Glauber dynamics of the Blume–Capel model on the honeycomb lattice

Every site of the honeycomb lattice (each site has 3 neighbours) has a spin +, 0 or −. A configuration's weight has a factor 2 per bond that is ++ or −− (its inverse if +−). At rate 1 each site is redrawn given the rest. Bound the generator's least nonzero decay rate Δ, for all large periodic systems whose sides are multiples of 6 cells.

All bounds and ranges are rounded outwards (lower limits down, upper ones up).

Dobrushin's bound. A one-site difference between two coupled copies heals at rate 1. It spreads to a neighbour no faster than its influence, the total variation by which it changes that neighbour's law. So Δ ≥ 1 − Σ influence. Throughout, outside neighbours are treated as independent, even if shared or adjacent, which only adds cases. A site's law, as one neighbour (the partner) changes, with one row for each value of its odds, up to symmetry:
other neighbours | odds +:0:− without the partner | odds if the partner is +, 0, − | influence
+− | 1:1:1 | 4:2:1, 1:1:1, 1:2:4 | 3/7
+0 | 4:2:1 | 16:4:1, 4:2:1, 1:1:1 | 3/7
++ | 16:4:1 | 64:8:1, 16:4:1, 4:2:1 | 156/511
Here 1 − (3·3/7) is −2/7, so it fails.

Pairs. Minus the generator is a sum H of projectors hₓ = 1 − (conditional average over site x), which commute unless adjacent, so H² ≥ H + Σ{h,h′} over bonds. Also {h,h′} ≥ −c(h + h′), with c the two sites' maximal correlation given the rest. The largest distinct values:
their odds without each other | joint weights | c²
1:1:1, 1:1:1 | [[4,2,1], [2,2,2], [1,2,4]] | 9/49
So the largest c equals the largest influence, and this gains nothing on Dobrushin.

Clusters. A semidefinite program shares the products in H² among the bonds and the connected sets of k sites, so that each set's Σb{h,h′} + Σah is ≥ 0 for every boundary. Then Δ ≥ 1 − Σa, summed over the sets that contain a site.
k | shapes | boundary cases | Δ ≥ (each a constant) | Δ ≥ (each a depends on the neighbours) | unknowns in the latter | seconds
2 | 1 | 15 | fails (≈ −0.29) | fails (≈ −0.13) | 15 | 0.02
3 | 1 | 60 | fails (≈ −0.20) | fails (≈ −0.076) | 50 | 0.4

Upper bound. Δ ≤ ⟨H²⟩/⟨H⟩ for any test function. Take Σεₓuₓ, with u = 1, 0, −1 on +, 0, − and ε of one sign. With dₓ = hₓuₓ, the ratio is 1 + 2Σ_bonds Re(ε*ε′)⟨dd′⟩/Σ_sites |ε|²⟨d²⟩. Each average lies between its extremes over all boundary conditions of a surrounding patch:
patch | ⟨d²⟩ | ⟨dd′⟩ | Δ ≤
6 sites (0.02 s) | 0.25 to 0.497 | −0.188 to −0.06 | 0.638
10 sites (0.04 s) | 0.281 to 0.467 | −0.174 to −0.07 | 0.551
12 sites (0.1 s) | 0.292 to 0.459 | −0.167 to −0.076 | 0.504
Per cell, the last is 1 + (−6·0.076)/(2·0.459). So Δ ≤ 0.504, and none of these lower bounds is positive.